Which of these lower bounds are real? 5 electrons in 7 orbitals of CH₃CH₂···H···BeH with H1 1.79 Å from C2 and 1.32 Å from Be

The reacting complex CH₃CH₂···H···BeH, with H1 1.79 Å from C2 and 1.32 Å from Be, in a straight line. Its heavy atoms lie in the xy plane. Bond lengths in Å: Be–H10 1.28. We keep 5 electrons in 7 localized ROHF/6-31G orbitals of the doublet, and freeze the other 18. Filled in the mean field: 1 = σ(H1–Be), 2 = σ(Be–H10). Half filled: 3 = sp(C2). Empty: 4 = pz(Be), 5 = p(Be), 6 = σ*(Be–H10), 7 = σ*(H1–Be).
H = Σ h_pq E_pq + ½ Σ (pq|rs) (E_pq E_rs − δ_qr E_ps), where E_pq = a†_p↑ a_q↑ + a†_p↓ a_q↓. It is defined by these rounded integrals, in millihartree, with h_pq = h_qp and (pq|rs) = (qp|rs) = (rs|pq). Any others are small, and are set to zero.
h11 = −1820, h22 = −1666, h33 = −1254, h44 = −1304, h55 = −1304, h66 = −936, h77 = −1048, h12 = −2, h13 = 41, h16 = 18, h17 = −122, h23 = −6, h26 = 31, h27 = 12, h35 = 1, h36 = 10, h37 = −70, h56 = 1, h67 = 180
(11|11) = 547, (11|22) = 237, (11|33) = 327, (11|44) = 318, (11|55) = 318, (11|66) = 255, (11|77) = 529, (22|22) = 569, (22|33) = 153, (22|44) = 329, (22|55) = 329, (22|66) = 534, (22|77) = 253, (33|33) = 538, (33|44) = 195, (33|55) = 195, (33|66) = 163, (33|77) = 310, (44|44) = 365, (44|55) = 326, (44|66) = 328, (44|77) = 319, (55|55) = 366, (55|66) = 328, (55|77) = 319, (66|66) = 538, (66|77) = 267, (77|77) = 552
(12|12) = 2, (13|13) = 45, (14|14) = 27, (15|15) = 27, (16|16) = 6, (17|17) = 127, (23|23) = 2, (24|24) = 29, (25|25) = 29, (26|26) = 128, (27|27) = 5, (34|34) = 6, (35|35) = 6, (36|36) = 4, (37|37) = 25, (45|45) = 20, (46|46) = 29, (47|47) = 26, (56|56) = 29, (57|57) = 26, (67|67) = 5
(11|12) = −8, (11|13) = −46, (11|16) = −29, (11|17) = 118, (11|23) = −4, (11|26) = 31, (11|27) = −17, (11|36) = 15, (11|37) = 8, (11|57) = 1, (11|67) = 12, (22|12) = −8, (22|13) = −36, (22|16) = 15, (22|17) = −26, (22|23) = 22, (22|26) = −107, (22|27) = 21, (22|35) = −1, (22|36) = −23, (22|37) = 30, (22|67) = 18, (33|12) = −5, (33|13) = 76, (33|15) = 1, (33|16) = −7, (33|17) = 44, (33|23) = −10, (33|26) = 13, (33|27) = −7, (33|35) = 3, (33|36) = 28, (33|37) = −65, (33|67) = −1, (44|12) = 5, (44|13) = −47, (44|16) = −2, (44|17) = −23, (44|26) = 31, (44|27) = −3, (44|36) = −5, (44|37) = 35, (44|67) = 3, (55|12) = 5, (55|13) = −47, (55|15) = −1, (55|16) = −2, (55|17) = −23, (55|26) = 31, (55|27) = −3, (55|35) = −1, (55|36) = −5, (55|37) = 35, (55|67) = 3, (66|12) = −6, (66|13) = −38, (66|16) = 13, (66|17) = −24, (66|23) = 20, (66|26) = −119, (66|27) = 12, (66|35) = −1, (66|36) = −22, (66|37) = 30, (66|67) = 18, (77|12) = −7, (77|13) = −43, (77|16) = −20, (77|17) = 139, (77|23) = −3, (77|26) = 30, (77|27) = −16, (77|36) = 11, (77|37) = 6, (77|67) = 13
(12|13) = −1, (12|16) = 1, (12|17) = −9, (12|23) = −1, (12|26) = 9, (12|27) = −1, (12|36) = −1, (12|37) = 2, (12|67) = −2, (13|16) = 6, (13|17) = 5, (13|23) = −2, (13|26) = −6, (13|27) = 2, (13|35) = 1, (13|36) = 5, (13|37) = −25, (13|67) = −4, (14|24) = 15, (14|34) = −12, (14|46) = 14, (14|47) = −24, (15|25) = 15, (15|35) = −12, (15|56) = 14, (15|57) = −24, (16|17) = −5, (16|23) = 1, (16|26) = −7, (16|27) = 1, (16|36) = −3, (16|37) = −1, (16|67) = −2, (17|26) = −5, (17|27) = −7, (17|36) = 5, (17|37) = −20, (17|57) = 1, (17|67) = 4, (23|26) = −12, (23|27) = 2, (23|36) = −2, (23|37) = 1, (23|67) = 2, (24|34) = −7, (24|46) = 26, (24|47) = −15, (25|35) = −7, (25|56) = 26, (25|57) = −15, (26|27) = −3, (26|36) = 10, (26|37) = 5, (26|67) = −7, (27|36) = −1, (27|67) = 2, (34|46) = −8, (34|47) = 12, (35|37) = −1, (35|56) = −8, (35|57) = 12, (36|37) = −6, (37|67) = 2, (46|47) = −15, (56|57) = −15

Several shortcuts offer a lower bound on the lowest doublet level without proving a gap. The aim is to refute each with a trial state, or else to prove it properly. The exact low levels and their states were computed first, by diagonalization. No proof relies on them, but they were used to pose the problem, and help to choose where to start and when to stop. A ket such as |2udu000⟩ is the normalized, spin-adapted configuration with those occupations n1, n2, …, where u and d are single electrons that raise and lower the running spin by ½ (Condon–Shortley phases, creators in orbital order). Numbers are shown rounded, so 0.00 need not be exactly zero, and bounds are rounded outwards. Any number whose inputs aren't all shown comes from unrounded values, and a list of the lowest or largest may stop within a tie.

Setting up
E₁ ≤ E₂ ≤ … are the levels of H on the 490 doublet configurations of 5 electrons.
Measure energies from ⟨22u0000|H|22u0000⟩ = 2h11 + 2h22 + h33 + (11|11) + (22|22) + 4(11|22) + 2(11|33) + 2(22|33) − 2(12|12) − (13|13) − (23|23) = −2·1820 − 2·1666 − 1254 + 547 + 569 + 4·237 + 2·327 + 2·153 − 2·2 − 45 − 2 = −5253. The mean field of |22u0000⟩, F_pq = h_pq + Σ_r n_r [(pq|rr) − ½(pr|rq)], has F11 = −496.5, F22 = −473, F33 = −72, F44 = 126, F55 = 126, F66 = 669, F77 = 681.5, F12 = −22, F13 = −38, F36 = 14, F37 = −33.5 and F67 = 250, with the rest at most 4 in size.
The lowest diagonal energies:
  |22u0000⟩ at 0
  ⟨220u000|H|220u000⟩ = F44 − F33 + ½(33|33) − (33|44) + ½(34|34) = 126 + 72 + ½·538 − 195 + ½·6 = 275 (sp(C2) → pz(Be))
  ⟨2200u00|H|2200u00⟩ = F55 − F33 + ½(33|33) − (33|55) + ½(35|35) = 126 + 72 + ½·538 − 195 + ½·6 = 275 (sp(C2) → p(Be))
  ⟨2udu000|H|2udu000⟩ = F44 − F22 − (22|44) + 1.5(23|23) + ½(24|24) = 126 + 473 − 329 + 1.5·2 + ½·29 = 287.5 (σ(Be–H10) → pz(Be))
  |2ud0u00⟩ at 287.5, |2uud000⟩ at 318.5

A trial state for E₁
Let ψ be the normalized lowest state in a trial space of selected configurations, with the mean μ (an upper bound), the residual r = (H − μ)ψ and the variance σ² = |r|². Select |22u0000⟩, |20u0020⟩ and |02u0002⟩. Their matrix's lower triangle:
  |22u0000⟩: 0
  |20u0020⟩: 128, 1511
  |02u0002⟩: 127, 0, 1593
Then μ = −20.69 and σ² = 9440. Here ψ = 0.99|22u0000⟩ − 0.08|20u0020⟩ − 0.08|02u0002⟩. The trial space holds the lowest configuration and the two that couple to it most. It was picked from four simple trial spaces, favouring those for which the exact level shows that shortcuts fail. If the first level is E and the second is at least β > μ, then ⟨(H − E)(H − β)⟩ ≥ 0 gives Temple's bound E ≥ μ − σ²/(β − μ), whose last term is the loss.

The shortcuts (none of them proved, with Δ = H_ff − μ)
  (a) Temple's formula with the second Ritz value: β = 1520 gives −20.7 − 9440/1541 = −26.8
  (b) Temple's formula with the second diagonal energy: β = 275 gives −20.7 − 9440/296 = −52.6
  (c) Weinstein's μ − σ, as some level lies within σ of μ: −20.7 − √9440 = −117.9
  (d) Second order, μ − Σ r²/Δ, as if it overshot: −20.7 − (28²/801 + 26²/895 + 26²/896 + …) = −29.5
  (e) The line through the lowest configuration's and ψ's variance and mean, at zero variance: −20.7·39300/(39300 − 9440) = −27.2

What could they have missed?
A configuration with coupling r that lies Δ higher should lower a state by the gain √(Δ²/4 + r²) − Δ/2. The gains for ψ add up to 8.8, as if its residual lay 9440/8.8 = 1100 above μ, so any β much above 1100 is suspect. But the residual can't warn of a state that ψ barely couples to. Each low configuration, less the gains from those above it:
  |22u0000⟩: 0 − 29 = −29, with 0.99 in ψ
  |220u000⟩: 275 − 178 = 97, with r = 0
  |2200u00⟩: 275 − 178 = 97, with r = −0.99
  |2udu000⟩: 287.5 − 55.3 = 232, with r = 0

To second order, E₁ ≈ −29. So try to prove E₁ > −117.9, which takes a lower bound on E₁.

A lower bound on E₁
The bootstrap bounds an operator from below by writing it, at fixed electron number and spin, as a constant plus spin-summed squares |O|² = O†O of combinations of aa, a†a† or a†a (the P, Q and G conditions). Its certificates are checked exactly but not printed. The bootstrap of H itself gives E₁ ≥ −37. Below, S_pq = ½ a†_p σ a_q is a spin density and P†_pq creates a normalized singlet pair. In |22u0000⟩ the squares add up to 37, with 7 from densities, 13 from spin densities, 7 from hole pairs and the rest from electron pairs. That includes 9.4 from 553|S_17 − 0.09S_71 + …|² and 4.8 from 137|P†_22 + 0.8P†_11 + 0.4P†_12 − 0.2P†_13 + 0.1P†_44 + …|².

Hence E₁ ≥ −37, which is above −52.6. So (b) and (c) are true.

To second order, E₁ ≈ −29.5. So try to prove E₁ < −26.8, which takes an upper bound on E₁.

Improving the trial state for E₁
Each addition cancels its share of σ², but brings new residuals.
Candidates to add:
  |20u2000⟩: r = 0.993·29 − 0.083·29 = 26.4, Δ = 895, gain 0.78, share 7%
  |20u0200⟩: r = 0.993·29 − 0.083·29 = 26.4, Δ = 896, gain 0.78, share 7%
  |20u00ud⟩: r = −0.083·277 − 0.993·3.67 = −26.6, Δ = 1738, gain 0.41, share 7.5%
  |u2d000u⟩ (σ(H1–Be) → σ*(H1–Be)): r = −0.993·27.6 − 0.078·10.6 = −28.2, Δ = 801, gain 0.99, share 8%
  |u200002⟩: r = 0.993·20 + 0.0782·96 = 27.4, Δ = 1552, gain 0.48, share 8%
  |udu2000⟩: r = −0.993·21.2 = −21.1, Δ = 608, gain 0.73, share 5%
  |udu0200⟩: r = −0.993·21.2 = −21.1, Δ = 609, gain 0.73, share 5%
  |02u2000⟩: r = 0.993·27 − 0.078·26 = 24.8, Δ = 960, gain 0.64, share 7%
  |02u0200⟩: r = 0.993·27 − 0.078·26 = 24.8, Δ = 961, gain 0.64, share 7%
  |02u00ud⟩ (σ(H1–Be)² → σ*(Be–H10) σ*(H1–Be)): r = −0.0782·290 − 0.993·6.12 = −28.8, Δ = 1769, gain 0.47, share 9%
This step's goal is to bring the upper bound on E₁ below −26.9. Steps of up to six configurations were tried, but the best of each size falls short of that. The step taken has one more, so as not to split a near-tie in the estimates. Add all but |20u00ud⟩, |u200002⟩ and |02u00ud⟩, the best seven of these for μ. Then μ = −25.75 and σ² = 5710.
The largest |r| are 28 on |02u00ud⟩, 27 on |u200002⟩ and 25 on |20u00ud⟩. Add all above 20, which takes the trial space from 10 to 14 configurations. Then μ = −27.19 and σ² = 3620.

Hence E₁ ≤ −27.1, which is below −26.8. So (a) is false.

To second order, E₁ ≈ −30.2. So try to prove E₁ < −27.2, which takes an upper bound on E₁.

Improving the trial state for E₁
The largest |r| are 18 on |u2u000d⟩, 17 on |u2d00u0⟩ and 17 on |02u00du⟩. Add all above 10, and then any whose new residuals are above it, which takes the trial space from 14 to 26 configurations. Then μ = −29.2 and σ² = 1410.

Hence E₁ ≤ −29.2, which is below −27.2. So (e) is false.

To second order, E₁ ≈ −30.4. So try to prove E₁ < −29.5, which takes an upper bound on E₁.

Improving the trial state for E₁
The largest |r| are 9.6 on |2u02000⟩, 9.6 on |2u00200⟩ and 9.5 on |022000u⟩. Add all above 5, and then any whose new residuals are above it, which takes the trial space from 26 to 54 configurations. Then μ = −30.4 and σ² = 491.

Hence E₁ ≤ −30.4, which is below −29.5. So (d) is false.

Result
So E₁ lies in [−37, −30.4], a window of 6.6.
  (a) −26.82: false, by at least 3.5
  (b) −52.6: true, with at least 15 to spare
  (c) −117.9: true, with at least 80 to spare
  (d) −29.5: false, by at least 0.9
  (e) −27.23: false, by at least 3.1
Diagonalization gives E₁ = −30.77 and E₂ = 106 (computed). So (b) reached a true bound from a false β.